A particle in a wavy disc with the harmonics 5 and 6

A hard wall follows (1.25ρ cos t, ρ sin t), with ρ = 1 + 0.05 cos 5t + 0.02 cos 6t. Bound the lowest eigenvalue λ of the continuum −∇² inside.

Bounds, including those on the sums u and v, are rounded outwards (lower ones down, upper ones up). Percentages come from the printed bounds.

The area is 1.2518125π, so Faber–Krahn gives λ ≥ 4.619. In polar coordinates, these two sums solve −∇²ψ = k²ψ exactly, for k = 2.16 and 2.22:

u = J₀(2.16r) + 0.01 J₁(2.16r) cos θ + 0.33 J₂(2.16r) cos 2θ − 0.17 J₃(2.16r) cos 3θ − 0.23 J₄(2.16r) cos 4θ + 3.6 J₅(2.16r) cos 5θ + 6.9 J₆(2.16r) cos 6θ
v = J₀(2.22r) − 0.02 J₁(2.22r) cos θ + 0.31 J₂(2.22r) cos 2θ − 0.18 J₃(2.22r) cos 3θ − 0.24 J₄(2.22r) cos 4θ + 3 J₅(2.22r) cos 5θ + 5.4 J₆(2.22r) cos 6θ

Along the part of the wall that symmetry doesn't repeat, with each term rounded to four decimals and left out if that gives zero:

t | r, θ | u on the wall | v on the wall
0° | 1.338, 0.0° | −0.2202 + 0.0038 + 0.1593 − 0.0491 − 0.0271 + 0.1320 + 0.0642 = 0.0629 | −0.2495 − 0.0070 + 0.1505 − 0.0546 − 0.0307 + 0.1236 + 0.0582 = −0.0095
15° | 1.251, 12.1° | −0.1432 + 0.0043 + 0.1414 − 0.0349 − 0.0145 + 0.0487 + 0.0134 = 0.0152 | −0.1754 − 0.0082 + 0.1346 − 0.0389 − 0.0166 + 0.0457 + 0.0121 = −0.0467
30° | 1.117, 24.8° | −0.0040 + 0.0047 + 0.0926 − 0.0092 + 0.0024 − 0.0334 − 0.0204 = 0.0327 | −0.0382 − 0.0091 + 0.0891 − 0.0103 + 0.0027 − 0.0315 − 0.0186 = −0.0159
45° | 1.092, 38.7° | 0.0243 + 0.0041 + 0.0307 + 0.0142 + 0.0126 − 0.0526 − 0.0130 = 0.0203 | −0.0099 − 0.0080 + 0.0296 + 0.0160 + 0.0144 − 0.0496 − 0.0118 = −0.0193
60° | 1.116, 54.2° | −0.0030 + 0.0030 − 0.0450 + 0.0324 + 0.0120 + 0.0009 + 0.0195 = 0.0198 | −0.0372 − 0.0059 − 0.0433 + 0.0365 + 0.0138 + 0.0009 + 0.0178 = −0.0174
75° | 1.068, 71.5° | 0.0520 + 0.0017 − 0.1093 + 0.0254 − 0.0035 + 0.0488 + 0.0067 = 0.0218 | 0.0179 − 0.0033 − 0.1055 + 0.0286 − 0.0041 + 0.0460 + 0.0061 = −0.0143
90° | 0.980, 90.0° | 0.1571 − 0.1248 − 0.0096 − 0.0115 = 0.0112 | 0.1240 − 0.1210 − 0.0110 − 0.0105 = −0.0185
105° | 0.969, 108.5° | 0.1700 − 0.0018 − 0.0984 − 0.0202 − 0.0025 − 0.0313 + 0.0039 = 0.0197 | 0.1371 + 0.0036 − 0.0954 − 0.0229 − 0.0029 − 0.0296 + 0.0035 = −0.0066
120° | 1.063, 125.8° | 0.0581 − 0.0032 − 0.0429 − 0.0291 + 0.0102 − 0.0008 + 0.0148 = 0.0071 | 0.0240 + 0.0062 − 0.0414 − 0.0327 + 0.0117 − 0.0007 + 0.0135 = −0.0194
135° | 1.172, 141.3° | −0.0639 − 0.0038 + 0.0326 − 0.0166 + 0.0160 + 0.0722 − 0.0192 = 0.0173 | −0.0976 + 0.0073 + 0.0312 − 0.0186 + 0.0183 + 0.0680 − 0.0175 = −0.0089
150° | 1.220, 155.2° | −0.1134 − 0.0042 + 0.0991 + 0.0111 + 0.0032 + 0.0496 − 0.0333 = 0.0121 | −0.1464 + 0.0080 + 0.0945 + 0.0124 + 0.0037 + 0.0466 − 0.0303 = −0.0115
165° | 1.219, 167.9° | −0.1121 − 0.0045 + 0.1393 + 0.0331 − 0.0134 − 0.0435 + 0.0116 = 0.0105 | −0.1450 + 0.0086 + 0.1329 + 0.0370 − 0.0152 − 0.0409 + 0.0105 = −0.0121
180° | 1.212, 180.0° | −0.1057 − 0.0047 + 0.1522 + 0.0406 − 0.0198 − 0.0863 + 0.0377 = 0.0140 | −0.1388 + 0.0089 + 0.1453 + 0.0454 − 0.0226 − 0.0811 + 0.0343 = −0.0086

A fine grid with a bound on the second derivative proves u ≥ 0.0071 and v ≤ −0.0055 on the whole wall. As v(0) = 1, a nodal domain of v lies inside, so λ ≤ 2.22² = 4.9284. If u were negative somewhere inside, that nodal domain would have the level 2.16², and so by Faber–Krahn an area of at least 1.239π. For r ≤ 0.15, |Jₘ(x)| ≤ (x/2)ᵐ/m! gives u ≥ J₀(0.324) − 0.007 > 0. The remaining area 1.2293125π is too small. So u is positive, and by Barta λ ≥ 2.16² = 4.6656. Linear programs for the coefficients, which must leave a margin for the gaps in the grid, give:

highest order | lower | upper | gap/upper | time
0 | 3.23 | 6.29 | 49% | 0.1 s
1 | 3.53 | 6.05 | 42% | 0.2 s
2 | 4.27 | 5.28 | 19% | 0.3 s
4 | 4.29 | 5.22 | 18% | 0.4 s
7 | 4.73 | 4.88 | 3.1% | 0.5 s
11 | 4.783 | 4.821 | 0.79% | 0.7 s
17 | 4.796 | 4.808 | 0.25% | 0.9 s

The best lower bound, 4.796, beats Faber–Krahn by 3.8%.